Closed-form bounds for an acyclic C₁₄H₁₆ non-Kekulé diradical in the Hubbard model

The molecule is C₁₄H₁₆, with the SMILES [CH2]C(C=C)=CC(=C)C([CH2])=CC(=C)C=C. Its 14 carbons, numbered in that order, have one π orbital each, and the 13 bonds are 1–2–3–4, 5–6–7, 8–9, 10–11–12, 13–14, 2–5, 6–8, 8–10 and 11–13. The Hamiltonian is H = −t Σ hᵢⱼ + U Σ nᵢ↑nᵢ↓, where hᵢⱼ = Σσ (c†ᵢσ cⱼσ + h.c.) hops along a bond. Here t = 1 and U = 1, so energies are in units of t.

We bracket E₀, the lowest energy of this finite lattice model with 14 π electrons, from the bond graph and its spectrum. Working figures are rounded, while bounds come from interval arithmetic.

Bounds are rounded outwards (lower ones down, upper ones up), and working figures to the nearest. Gaps and percentages come from the printed bounds.

The graph is bipartite, with the seven atoms 1, 3, 5, 7, 8, 11 and 14 on one sublattice and seven on the other, so by Lieb's theorem the ground state has spin 0. Its adjacency matrix A has two zero eigenvalues, and the others are ±x, where y = x² solves y⁶ − 13y⁵ + 62y⁴ − 134y³ + 133y² − 58y + 9 = 0. So x = 2.19869, 1.91223, 1.61803, 1, 0.71354 and 0.61803. Dropping the repulsion gives E₀ ≥ −2Σx ≥ −16.122.

At half filling the repulsion equals 0.5Σ(nᵢ − 1)². Shared equally among each atom's bonds, it leaves 13 dimers, whose lowest states are singlets at w/2 − √(w²/4 + 4), with w the mean of 1/degree over the two ends.

degrees | bonds | w | energy ≥
1 and 2 | 2 | 3/4 | −1.6599
1 and 3 | 4 | 2/3 | −1.6943
2 and 3 | 6 | 5/12 | −1.8025
3 and 3 | 1 | 1/3 | −1.8403

These add up to −22.7523, worse than dropping the repulsion. Give each atom all of its repulsion and half of each hop. Its d neighbours act as one orbital with hopping √d/2, so that star's lowest energy is 0.25 − √(0.0625 + d). With six of degree 1, four of degree 2 and four of degree 3, E₀ ≥ −6×0.7808 − 4×1.1862 − 4×1.5000 = −15.4296.

Langer and Mattis's bound splits H − 3.5 by spin, into two copies of Tσ + 0.25Σsᵢ(nᵢσ − ½), where Tσ is one spin's hopping and sᵢ = 2nᵢ,−σ − 1 = ±1 is conserved. With s the diagonal matrix of those signs, each is at least −½tr√(A² + 0.0625 − 0.25(As + sA)). Changing sign on one sublattice reverses only the last term, so by concavity it can be dropped:
E₀ ≥ 3.5 − tr√(A² + 0.0625) ≈ 3.5 − 2(2.2129 + 1.9285 + 1.6372 + 1.0308 + 0.7561 + 0.6667) − 2×0.25 = −13.4644, and the certified bound is E₀ ≥ −13.465.

For upper bounds, let the two spins fill the negative levels of −A with opposite staggered potentials ±Δ. At Δ = 0.1, with ω = √(x² + Δ²), each eigenvalue ±x contributes −x²/ω to the hopping energy and Δ/ω to the total staggered moment.

x | eigenvalues | ω | x²/ω | Δ/ω
2.19869 | 2 | 2.2010 | 2.1964 | 0.0454
1.91223 | 2 | 1.9148 | 1.9097 | 0.0522
1.61803 | 2 | 1.6211 | 1.6150 | 0.0617
1.00000 | 2 | 1.0050 | 0.9950 | 0.0995
0.71354 | 2 | 0.7205 | 0.7066 | 0.1388
0.61803 | 2 | 0.6261 | 0.6101 | 0.1597
0.00000 | 2 | 0.1000 | 0.0000 | 1.0000

The hopping energy is −16.0656, and the moment per atom is m = 0.22247. Each atom's double occupancy is (1 − mᵢ²)/4, and uneven moments only lower the total, so this spin-density wave's repulsion is at most 3.5(1 − m²) ≈ 3.3268, and E₀ ≤ −12.738. A self-consistent unrestricted determinant reaches −12.832, with |n↑ − n↓| = 0.45 (7, 9), 0.43 (1, 12), 0.39 (5, 10), 0.09 (6, 8), 0.08 (2, 11), 0.07 (4, 14) and 0.03 (3, 13) on the atoms in brackets.

A product of singlets puts the two-electron ground state on 2–5, 3–4, 6–7, 8–10, 11–12 and 13–14 (0.5 − √4.25 = −1.5616 each), and leaves one electron on each of atoms 1 and 9. The other seven bonds average to zero, so E₀ ≤ −9.369.

With the unrestricted determinant, −13.465 ≤ E₀ ≤ −12.832, a gap of 4.9% of that state's binding energy from separate atoms. Redoing the closed-form constructions at other U gives:

U | E₀ ≥ | ≤ spin-density wave | ≤ product of singlets | gap to the best of these
0.5 | −14.709 | −14.415 | −10.593 | 2.0%
2 | −11.419 | −9.669 | −7.416 | 18%
4 | −8.588 | −5.924 | −4.970 | 45%
8 | −5.530 | −3.170 | −2.832 | 74%
16 | −3.094 | −1.614 | −1.477 | 92%